Testing second-order perturbation theory for a three-term power-law potential in five dimensions

(a) A particle in five dimensions has H = −∇² + V with V = r²/5 − r/5 − 12/r (ħ²/2m = 1). E₀ is its lowest energy with angular momentum ℓ = 1. Let C be the energy through second order in P = r²/5 − r/5. First order is too high and the second-order term is negative, which suggests E₀ ≥ C. Prove or refute this.
(b) As in (a), with V = r²/5 − r/5 − 16/r and ℓ = 2.

Bounds are rounded outwards (lower ones down, upper ones up), and in the proof C is rounded towards E₀. Gaps and percentages come from the rounded numbers as printed.

(a) Writing ψ = rYf(r), with Y a spherical harmonic, makes f a radial function in 7 dimensions, with ∇²f = f″ + 6f′/r and weight r⁶.

Without P the state is φ = e^(−2r), at energy −4. Averaging over the normalized φ², ⟨rⁿ⁺¹⟩/⟨rⁿ⟩ = (n + 7)/4, so ⟨r⟩ = 7/4, ⟨r²⟩ = 7/2, ⟨r³⟩ = 63/8, ⟨r⁴⟩ = 315/16 and ⟨r⁵⟩ = 3465/64. Then the first order is ⟨r²/5 − r/5⟩ = 7/10 − 7/20 = 7/20. The correction gφ solves −∇²g + 4g′ = −r²/5 + r/5 + 7/20, and matching powers gives g = −r³/60 − r²/40. The second order is
  ⟨g(P − 7/20)⟩ = ⟨−r⁵/300 − r⁴/600 + 13r³/1200 + 7r²/800⟩ = −231/1280 − 21/640 + 273/3200 + 49/1600 = −623/6400
so C = −4 + 7/20 − 623/6400 = −23983/6400 < −3.7473.

For real W(r), integrating ‖f′ + Wf‖² by parts gives H = A†A + U, with A = d/dr + W and U = V + div W − W², where div W = W′ + 6W/r (it is enough to treat f that vanish near r = 0). As A†A ≥ 0, E₀ ≥ inf U, and a number lies under U if the difference can be written with no negative term. With W = kr + b + a/r, U = (1/5 − k²)r² − (2bk + 1/5)r − 2ak − b² + 7k + (−2ab + 6b − 12)/r + (5a − a²)/r², and inf U is largest near a = 0.0848, b = 1.81 and k = 0.192. For W = r/5 + 9/5 + 7/(80r),
  div W = 7/5 + 54/(5r) + 7/(16r²) and W² = r²/25 + 18r/25 + 131/40 + 63/(200r) + 49/(6400r²)
  U = 4r²/25 − 23r/25 − 15/8 − 303/(200r) + 2751/(6400r²)
  r²(U + 56/15) = 4r⁴/25 − 23r³/25 + 223r²/120 − 303r/200 + 2751/6400 = (4/25)(r² − 23r/8 + 13/8)² + (19/1200)(r − 12/19)² + 5/4864 ≥ 0
so E₀ ≥ −56/15 > −3.7334. That exceeds C, so the claim is true here.

Upper bound. The mean energy of any trial state is at least E₀. The state f = e^(−ar) has ⟨rⁿ⁺¹⟩/⟨rⁿ⟩ = (n + 7)/(2a), and kinetic energy a². So ⟨H⟩ = a² + 14/(5a²) − 7/(10a) − 4a, which has a minimum near a = 2.19, and a = 9/4 gives E₀ ≤ 81/16 + 224/405 − 14/45 − 9 = −23947/6480 < −3.6955.

A more flexible state does better. Take f = (1 − r/5)φ with φ = e^(−15r/8), so that f′/φ = 3r/8 − 83/40. Averaging over the normalized φ², ⟨rⁿ⁺¹⟩/⟨rⁿ⟩ = 4(n + 7)/15, so ⟨1/r⟩ = 5/8, ⟨r⟩ = 28/15, ⟨r²⟩ = 896/225, ⟨r³⟩ = 3584/375 and ⟨r⁴⟩ = 28672/1125. Then
  norm = ⟨r²/25 − 2r/5 + 1⟩ = 896/5625 − 56/75 + 1 = 2321/5625
  kinetic = ⟨9r²/64 − 249r/160 + 6889/1600⟩ = 14/25 − 581/200 + 6889/1600 = 3137/1600
  potential = ⟨r⁴/125 − 11r³/125 + 7r²/25 − 17r/25 + 24/5 − 12/r⟩ = 28672/140625 − 39424/46875 + 6272/5625 − 476/375 + 24/5 − 15/2 = −13093/3750
and E₀ ≤ (3137/1600 − 13093/3750)/(2321/5625) < −3.7100.

So −3.7334 ≤ E₀ ≤ −3.7100, a gap of 0.49% of the kinetic energy (4.76). Numerically (uncertified) E₀ ≈ −3.71202. On the same scale the lower bound misses it by 0.45%, and the upper bounds −3.6955 and −3.7100 by 0.35% and 0.042%. C ≈ −3.74734 lies below the numerical E₀ by 0.74% of that scale.

(b) Writing ψ = r²Yf(r), with Y a spherical harmonic, makes f a radial function in 9 dimensions, with ∇²f = f″ + 8f′/r and weight r⁸.

Without P the state is φ = e^(−2r), at energy −4. Averaging over the normalized φ², ⟨rⁿ⁺¹⟩/⟨rⁿ⟩ = (n + 9)/4, so ⟨r⟩ = 9/4, ⟨r²⟩ = 45/8, ⟨r³⟩ = 495/32, ⟨r⁴⟩ = 1485/32 and ⟨r⁵⟩ = 19305/128. Then the first order is ⟨r²/5 − r/5⟩ = 9/8 − 9/20 = 27/40. The correction gφ solves −∇²g + 4g′ = −r²/5 + r/5 + 27/40, and matching powers gives g = −r³/60 − 3r²/80. The second order is
  ⟨g(P − 27/40)⟩ = ⟨−r⁵/300 − r⁴/240 + 3r³/160 + 81r²/3200⟩ = −1287/2560 − 99/512 + 297/1024 + 729/5120 = −135/512
so C = −4 + 27/40 − 135/512 = −9187/2560 < −3.588.

For real W(r), integrating ‖f′ + Wf‖² by parts gives H = A†A + U, with A = d/dr + W and U = V + div W − W², where div W = W′ + 8W/r (it is enough to treat f that vanish near r = 0). With W = br + a, U = (1/5 − b²)r² − (2ab + 1/5)r + 9b − a² + (8a − 16)/r, and inf U is largest near a = 2.00 and b = 0.132. For W = r/8 + 2,
  div W = 9/8 + 16/r and W² = r²/64 + r/2 + 4
  U = 59r²/320 − 7r/10 − 23/8
  U + 177/50 = 59r²/320 − 7r/10 + 133/200 = (7/38)(r − 19/10)² + r²/6080 ≥ 0
so E₀ ≥ −177/50 = −3.54. That exceeds C, so the claim is true here.

Upper bound. Take f = φ = r^(2/3) e^(−8r/3), so that f′/φ = 2/(3r) − 8/3. Averaging over the normalized φ², ⟨rⁿ⁺¹⟩/⟨rⁿ⟩ = (3n + 31)/16, so ⟨1/r²⟩ = 64/175, ⟨1/r⟩ = 4/7, ⟨r⟩ = 31/16 and ⟨r²⟩ = 527/128. Then
  kinetic = ⟨64/9 − 32/(9r) + 4/(9r²)⟩ = 64/9 − 128/63 + 256/1575 = 2752/525
  potential = ⟨r²/5 − r/5 − 16/r⟩ = 527/640 − 31/80 − 64/7 = −39007/4480
and E₀ ≤ 2752/525 − 39007/4480 < −3.465.

So −3.540 ≤ E₀ ≤ −3.465, a gap of 1.4% of the kinetic energy (5.18). Numerically (uncertified) E₀ ≈ −3.4704. On the same scale the lower bound misses it by 1.3%, and the upper by 0.10%. C ≈ −3.5887 lies below the numerical E₀ by 2.3% of that scale.